Sums of squares for a spin-½ chain with XXZ, YYX and XX terms

Each site n ∈ ℤ has a spin ½, with Pauli matrices Xₙ, Yₙ, Zₙ, and

H = Σₙ [XₙXₙ₊₁Zₙ₊₂ + YₙYₙ₊₁Xₙ₊₂ − XₙXₙ₊₁].

Bound the ground-state energy per site, e, by writing H as a constant plus squares.

Bounds are rounded outwards (lower ones down, upper ones up). Gaps come from the printed numbers.

Term by term, e ≥ −3. Anticommuting terms do better, with a term shared among its translates where that helps: (X₁X₂Z₃ + 0.5Y₁Y₂X₃ − X₂X₃ + 0.5Y₃Y₄X₅)² = 2.5, so e ≥ −√2.5 ≥ −1.582.

A square A†A has a nonnegative mean, and a Pauli string's lies in [−1, 1]. Write ≃ for equality once summed over translates.
A = 10 − Z₃ − 6X₂X₃ + 5X₁X₂Z₃ + 4Y₁Y₂X₃ + 4Y₃Y₄X₅ has A†A = 194 − 20Z₃ − 10X₁X₂ − 120X₂X₃ + 100X₁X₂Z₃ + 80Y₁Y₂X₃ + 80Y₃Y₄X₅ ≃ 194 − 20Z₁ − 130X₁X₂ + 100X₁X₂Z₃ + 160Y₁Y₂X₃.
B = 6 + 2Z₂ − 4X₂X₃ + 3X₁X₂Z₃ + 3Y₁Y₂X₃ + 2X₂X₃Z₄ has B†B = 78 + 24Z₂ − 16Z₄ − 48X₂X₃ + 36X₁X₂Z₃ + 36Y₁Y₂X₃ + 24X₂X₃Z₄ ≃ 78 + 8Z₁ − 48X₁X₂ + 60X₁X₂Z₃ + 36Y₁Y₂X₃.
The summand of H is then ≃ 0.004 A†A + 0.01 B†B − 1.556, so e ≥ −1.556.

Matrix-product states of bond dimension χ give e ≤ −1.417 (χ = 2), −1.4293 (χ = 4) and −1.4302 (χ = 8 to 32). From its unrounded means, the best has ⟨A†A⟩ = 14 and ⟨B†B⟩ = 6.9. With their weights these contribute 0.056 + 0.069 = 0.125, which up to rounding is its excess over −1.556. The best product state found has −1.1852, which puts the correlation energy at about 0.2450. Gaps to −1.4302 below are fractions of that.

A semidefinite program finds the best squares built from all strings, of limited length, in a window of sites, with leftover terms of H bounded by their size:

most factors | most sites spanned | window | strings | e ≥ | gap | time
1 | 1 | 4 | 13 | −3 | 641% | 0.02 s
1 | 1 | 12 | 37 | −3 | 641% | 0.03 s
2 | 2 | 4 | 40 | −1.715 | 116% | 0.03 s
2 | 2 | 10 | 112 | −1.661 | 94% | 0.4 s
2 | 3 | 6 | 100 | −1.503 | 30% | 0.2 s
3 | 3 | 4 | 112 | −1.526 | 39% | 0.2 s
3 | 3 | 6 | 208 | −1.4372 | 2.9% | 3 s
2 | 3 | 10 | 184 | −1.493 | 26% | 3 s

So −1.4372 ≤ e ≤ −1.4302. The lower bound comes from the row (3, 3, 6), by a separate certificate that is not printed. The row (2, 3, 6) falls from −1.503 to −1.525 when the squares may not use YₙXₙ₊₁ anywhere, −1.524 without Yₙ, −1.521 without XₙXₙ₊₁, −1.519 without Xₙ, −1.518 without ZₙXₙ₊₁, −1.516 without Zₙ, −1.515 without XₙZₙ₊₁ and −1.514 without YₙZₙ₊₁. Other strings, which it uses no more than these, were not tested.

uncertified mean | best row's optimum | trial state
XₙXₙ₊₁Zₙ₊₂ | −0.380 | −0.369
YₙYₙ₊₁Xₙ₊₂ | −0.358 | −0.337
XₙXₙ₊₁ | 0.699 | 0.725
Zₙ | −0.245 | −0.253